A ground-state bootstrap for the XY chain in a transverse field

Each site n ∈ ℤ has a spin ½, with Pauli matrices Xₙ, Yₙ, Zₙ, and

H = Σₙ [−XₙXₙ₊₁ − 0.5 (YₙYₙ₊₁ + Zₙ)].

Without a trial state, bound ⟨YₙYₙ₊₁⟩ and the energy per site, e, in every translation-invariant ground state.

Bounds are rounded outwards (lower ones down, upper ones up). Widths and percentages come from the printed bounds.

A ground state is stationary and no local operator A can lower its energy, so ⟨[H, A]⟩ = 0 and ⟨A†[H, A]⟩ ≥ 0. Here

[H, Xₙ] = 2i(−0.5Yₙ + 0.5Yₙ₋₁Zₙ + 0.5ZₙYₙ₊₁),
[H, Yₙ] = 2i(0.5Xₙ − Xₙ₋₁Zₙ − ZₙXₙ₊₁),
[H, Zₙ] = 2i(Xₙ₋₁Yₙ − 0.5Yₙ₋₁Xₙ − 0.5XₙYₙ₊₁ + YₙXₙ₊₁).

A semidefinite program over locally translation-invariant density matrices on three spins gives only ⟨YₙYₙ₊₁⟩ ≥ −1. Each line adds one equation, or the real part of one inequality, rescaled and with its strings translated to the origin. It was picked for its gain and brevity, from up to 12 violated ones tried at that step. Its value at the previous optimum and the program's new bound follow. Any last steps that gained almost nothing are left out.
- A = 2X₁ − iZ₁Y₂: ⟨5Z₁ + 4X₁X₂ + 10Y₁Y₂ − 4Y₁Y₃⟩ ≥ 4 (was −14.00), and now ⟨YₙYₙ₊₁⟩ ≥ −0.334.
- A = 2X₁ + 2X₂ + Z₁X₂: ⟨3Z₁ + 2X₁X₂ + 16Y₁Y₂ − 4Z₁Z₂ − 4X₁Z₂X₃ + 2Y₁Z₂Y₃ + 4Z₁Y₂Y₃⟩ ≥ 0 (was −9.93), and now ⟨YₙYₙ₊₁⟩ ≥ −0.168.
- A = X₁Y₂: ⟨Z₁ − X₁X₂ + Y₁Y₂ + 2X₁Z₂X₃ − Y₁Z₂Y₃⟩ = 0 (was −1.05), and now ⟨YₙYₙ₊₁⟩ ≥ −0.115.
- A = X₁ − 2iY₂ + 2X₁Z₂: ⟨3Z₁ + 34X₁X₂ + 12Y₁Y₂ + 4Z₁Z₂ − 16X₁X₃ − 4X₁Z₂X₃ + 4Y₁Y₂Z₃ − 2Y₁Z₂Y₃⟩ ≥ 16 (was 9.91), and now ⟨YₙYₙ₊₁⟩ ≥ −0.097.

Starting afresh from ⟨YₙYₙ₊₁⟩ ≤ 1:
- A = Y₁ + 2Y₂ + 2iX₁Z₂: ⟨13Z₁ + 36X₁X₂ − 8Z₁Z₂ − 16X₁X₃⟩ ≥ 16 (was 0.00), and now ⟨YₙYₙ₊₁⟩ ≤ 0.927.
- A = X₁Y₂: ⟨Z₁ − X₁X₂ + Y₁Y₂ + 2X₁Z₂X₃ − Y₁Z₂Y₃⟩ = 0 (was 0.77), and now ⟨YₙYₙ₊₁⟩ ≤ 0.916.
- A = X₁ + 2iY₁ − Z₁X₂: ⟨9Z₁ + 21X₁X₂ + 5Y₁Y₂ − 8X₁X₃ + 2X₁Z₂X₃ − Y₁Z₂Y₃⟩ ≥ 12 (was 11.54), and now ⟨YₙYₙ₊₁⟩ ≤ 0.904.

Starting afresh from e ≤ 1.216:
- A = Z₂ − X₁X₂ − 2iX₁Y₂: ⟨11Z₁ + 21X₁X₂ + 11Y₁Y₂ − 8X₁X₃ + 2X₁Z₂X₃ − 4Y₁Y₂Z₃ + Y₁Z₂Y₃⟩ ≥ 12 (was −37.70), and now e ≤ 0.001.
- A = 2X₂ − 2iY₁Z₂ − iZ₁Y₂: ⟨13Z₁ + 16X₁X₂ + 18Y₁Y₂ − 4Z₁Z₂ + 16X₁X₃ − 8Y₁Y₃⟩ ≥ 8 (was −16.00), and now e ≤ −0.327.
- A = Z₂ + 2X₁X₂ + iY₁X₂: ⟨4Z₁ + 3X₁X₂ + 7Y₁Y₂ − Y₁Y₃ − 2X₁Z₂X₃ − Y₁Z₂Y₃ − 2Z₁Y₂Y₃⟩ ≥ 3 (was 0.89), and now e ≤ −0.381.

The state may be averaged over complex conjugation and over the Pauli strings that commute with H, which settles many equations. With the remaining ones that fit the window (for single strings A within it), and the inequalities of all A on k adjacent spins, the bounds are as follows. Widths are those of e, relative to the estimate |e| ≈ 1.11368 from the trial state below.

spins | k | equations | ⟨YₙYₙ₊₁⟩ | e | width / |e| | time
3 | 2 | 2 | 0.015 to 0.849 | −1.216 to −0.599 | 55% | 0.09 s
4 | 3 | 10 | 0.144 to 0.647 | −1.140 to −0.776 | 33% | 0.2 s
5 | 3 | 44 | 0.192 to 0.554 | −1.139 to −0.821 | 29% | 0.6 s
6 | 3 | 184 | 0.201 to 0.511 | −1.1217 to −0.854 | 24% | 9 s

A matrix-product state of bond dimension 16 has ⟨YₙYₙ₊₁⟩ = 0.2364 and proves e ≤ −1.11368. On six spins:

conditions | ⟨YₙYₙ₊₁⟩
equations only | −0.761 to 0.761
equations, k = 1 | −0.156 to 0.761
equations, k = 2 | 0.027 to 0.588
equations, k = 3 | 0.201 to 0.511
e ≤ −1.11368 only | 0.170 to 0.389
equations, k = 3, e ≤ −1.11368 | 0.218 to 0.299

The interval from commutators, of width 0.310, is 1.4 times wider than the one from the trial energy, of width 0.219. On six spins positivity alone gives e ≥ −1.1217, and commutators add nothing to these digits. Without a trial state, the best bounds are 0.201 ≤ ⟨YₙYₙ₊₁⟩ ≤ 0.511 and −1.1217 ≤ e ≤ −0.854. They come from the first table's row for six spins. The programs' certificates are not printed.